Ground-state bootstrap of a triangle of double wells

On the whole of ℝ³, with ħ = 1, H = ½(p_x² + p_y² + p_z²) + V and
  V = −(x² + y² + z²) + (x⁴ + y⁴ + z⁴) + [(x − y)⁴ + (x − z)⁴ + (y − z)⁴].
Bound the ground energy E₀ on both sides.

Bounds, including derived ones, are rounded outwards (lower ones down, upper ones up). Widths, growth factors and percentages come from the printed numbers, and keep two significant digits.

Expanded, V = 3x⁴ − 4x³y − 4x³z + 6x²y² + 6x²z² − 4xy³ − 4xz³ + 3y⁴ − 4y³z + 6y²z² − 4yz³ + 3z⁴ − x² − y² − z². The ground state is invariant under (x, y, z) → (−x, −y, −z), (y, z) → (z, y) and (x, y) → (y, x). The partial derivatives of V are
  V_x = 12x³ − 12x²y − 12x²z + 12xy² + 12xz² − 4y³ − 4z³ − 2x
  V_y = −4x³ + 12x²y − 12xy² + 12y³ − 12y²z + 12yz² − 4z³ − 2y
  V_z = −4x³ + 12x²z − 12xz² − 4y³ + 12y²z − 12yz² + 12z³ − 2z
Stationarity, ⟨[H, O]⟩ = 0, gives
  O = xp_x: ⟨p_x²⟩ = 12⟨x⁴⟩ − 12⟨x³y⟩ − 12⟨x³z⟩ + 12⟨x²y²⟩ + 12⟨x²z²⟩ − 4⟨xy³⟩ − 4⟨xz³⟩ − 2⟨x²⟩
So E₀ = ⟨ε⟩, with ε = 9x⁴ − 12x³y − 12x³z + 18x²y² + 18x²z² − 12xy³ − 12xz³ + 9y⁴ − 12y³z + 18y²z² − 12yz³ + 9z⁴ − 2x² − 2y² − 2z².

Every state has ⟨O†O⟩ ≥ 0, and the ground state also has ⟨O†[H, O]⟩ ≥ 0, as O cannot lower its energy. For O = ∂_x + W, with a polynomial W, these are ⟨P⟩ ≥ 0 and ⟨N⟩ ≥ 0, where
  P = xV_x + W² − W_x, N = ½V_xx − 2WV_x + 0.5|∇W|², and likewise in the other variables.

From below:
  O = ∂_x + 2x − 0.7y − 0.7z: P₁ = 12x⁴ − 12x³y − 12x³z + 12x²y² + 12x²z² − 4xy³ − 4xz³ + 2x² − 2.8xy − 2.8xz + 0.49y² + 0.98yz + 0.49z² − 2
  O = ∂_y − 0.7x + 2y − 0.7z: P₂ = −4x³y + 12x²y² − 12xy³ + 12y⁴ − 12y³z + 12y²z² − 4yz³ + 0.49x² − 2.8xy + 0.98xz + 2y² − 2.8yz + 0.49z² − 2
  O = ∂_z − 0.7x − 0.7y + 2z: P₃ = −4x³z + 12x²z² − 12xz³ − 4y³z + 12y²z² − 12yz³ + 12z⁴ + 0.49x² + 0.98xy − 2.8xz + 0.49y² − 2.8yz + 2z² − 2
  ε − 0.5P₁ − 0.5P₂ − 0.5P₃ = 3x⁴ − 4x³y − 4x³z + 6x²y² + 6x²z² − 4xy³ − 4xz³ + 3y⁴ − 4y³z + 6y²z² − 4yz³ + 3z⁴ − 3.49x² + 2.31xy + 2.31xz − 3.49y² + 2.31yz − 3.49z² + 3
This equals 1.6 + vᵀGv, where the positive pivots of G's Gaussian elimination show that it is a sum of squares:
  v = (z², yz, y², xz, xy, x², 1), G = [3, −2, 1.97, −2, −0.948, 1.97, −1.745; −2, 2.06, −2, 0.948, 0.948, −0.948, 1.155; 1.97, −2, 3, −0.948, −2, 1.97, −1.745; −2, 0.948, −0.948, 2.06, 0.948, −2, 1.155; −0.948, 0.948, −2, 0.948, 2.06, −2, 1.155; 1.97, −0.948, 1.97, −2, −2, 3, −1.745; −1.745, 1.155, −1.745, 1.155, 1.155, −1.745, 1.4], pivots ≈ 3.0, 0.73, 1.1, 0.52, 0.072, 0.051, 0.028
Hence E₀ ≥ 1.6.

From above:
  O = ∂_x + 3.6x − 0.3y − 0.3z: N₄ = −86.4x⁴ + 93.6x³y + 93.6x³z − 93.6x²y² − 14.4x²yz − 93.6x²z² + 36xy³ + 7.2xy²z + 7.2xyz² + 36xz³ − 2.4y⁴ − 2.4y³z − 2.4yz³ − 2.4z⁴ + 32.4x² − 13.2xy − 13.2xz + 6y² + 6z² + 5.57
  O = ∂_y − 0.3x + 3.6y − 0.3z: N₅ = −2.4x⁴ + 36x³y − 2.4x³z − 93.6x²y² + 7.2x²yz + 93.6xy³ − 14.4xy²z + 7.2xyz² − 2.4xz³ − 86.4y⁴ + 93.6y³z − 93.6y²z² + 36yz³ − 2.4z⁴ + 6x² − 13.2xy + 32.4y² − 13.2yz + 6z² + 5.57
  O = ∂_z − 0.3x − 0.3y + 3.6z: N₆ = −2.4x⁴ − 2.4x³y + 36x³z + 7.2x²yz − 93.6x²z² − 2.4xy³ + 7.2xy²z − 14.4xyz² + 93.6xz³ − 2.4y⁴ + 36y³z − 93.6y²z² + 93.6yz³ − 86.4z⁴ + 6x² − 13.2xz + 6y² − 13.2yz + 32.4z² + 5.57
  −ε − 0.13N₄ − 0.13N₅ − 0.13N₆ = 2.856x⁴ − 4.536x³y − 4.536x³z + 6.336x²y² + 6.336x²z² − 4.536xy³ − 4.536xz³ + 2.856y⁴ − 4.536y³z + 6.336y²z² − 4.536yz³ + 2.856z⁴ − 3.772x² + 3.432xy + 3.432xz − 3.772y² + 3.432yz − 3.772z² − 2.1723
This equals −3.7 + vᵀGv:
  v = (z², yz, y², xz, xy, x², 1), G = [2.856, −2.268, 2.1, −2.268, −1.9, 2.1, −1.886; −2.268, 2.136, −2.268, 1.9, 1.9, −1.9, 1.716; 2.1, −2.268, 2.856, −1.9, −2.268, 2.1, −1.886; −2.268, 1.9, −1.9, 2.136, 1.9, −2.268, 1.716; −1.9, 1.9, −2.268, 1.9, 2.136, −2.268, 1.716; 2.1, −1.9, 2.1, −2.268, −2.268, 2.856, −1.886; −1.886, 1.716, −1.886, 1.716, 1.716, −1.886, 1.5277], pivots ≈ 2.9, 0.33, 0.24, 0.29, 0.10, 0.13, 0.015
Hence E₀ ≤ 3.7.

Give weight 1 to x, y and z and weight 2 to each momentum. Both conditions, for all O up to a total weight, and stationarity, for products of two such O, form a semidefinite program in the moments. Its least and greatest ⟨H⟩ bound E₀, and its duals are checked exactly. The width between the bounds is relative to the zero-point energy, E₀ − min V ≈ 3.24.

constraints | free moments | lower | upper | width | seconds
⟨V⟩ with position moments only | 6 | −0.7501 | none | — | 0.02
weight 2, without ⟨O†[H, O]⟩ ≥ 0 | 6 | 1.63 | none | — | 0.03
weight 2 (13 operators) | 6 | 1.63 | 3.46 | 0.56 | 0.05
weight 3 (32 operators) | 15 | 2.478 | 2.64 | 0.050 | 0.1
weight 4 (71 operators) | 29 | 2.48969 | 2.4931 | 0.0011 | 0.5
weight 5 (140 operators) | 54 | 2.48981034 | 2.4898203 | 3.1×10⁻⁶ | 3
weight 6 (259 operators) | 92 | 2.48981084 | 2.48981093 | 2.8×10⁻⁸ | 34

Trial states give E₀ ≤ 2.96 (Hartree product) and E₀ ≤ 2.48981086 (24 oscillator states a variable). The bootstrap's upper bound passes the first at weight 3.

With constraints left out at weight 4, each bound's distance from the opposite end of the best interval, [2.48981084, 2.48981086], grows by the factor in brackets:

restriction | lower | upper
no product of two momenta | 2.48908 (×6.0) | 2.4941 (×1.3)
no O above weight 2 mixes variables | 2.31 (×1500) | 2.90 (×120)
no O above weight 2 mixes three variables | 2.48964 (×1.4) | 2.4940 (×1.3)
⟨O†O⟩ only without momenta | 1.81 (×5600) | 2.66 (×52)
⟨O†[H, O]⟩ ≥ 0 only to weight 3, stationarity kept | 2.478 (×98) | 2.64 (×46)

The same constraints bound other means. The further columns are uncertified.

mean of | certified at weight 4 | a loose optimum at weight 2, without ⟨O†[H, O]⟩ ≥ 0 | Hartree product state
x² | [0.2772, 0.2798] | 0.40 | 0.18
xy | [0.1258, 0.1284] | 0.21 | 0.00017
x⁴ | [0.2069, 0.2090] | 0.24 | 0.086
p_x² | [1.2920, 1.2941] | 0.99 | 1.43

O = x + 0.9y + 0.9z − 0.05x³ − 0.05x²y − 0.05x²z − 0.15xy² − 0.15xz² has zero mean, ⟨O[H, O]⟩ ≤ 1.1012 and ⟨O²⟩ ≥ 1.1773, so E₁ − E₀ ≤ 0.936 (diagonalization gives 0.916). The variance of x is at least 0.277, so the dipole sum rule makes its polarizability at least 4 × 0.277² ≥ 0.306. A Gaussian with variances 0.17, 0.17 and 0.17 gives E₀ ≤ 2.997, above the best upper bound by 16% of the zero-point energy.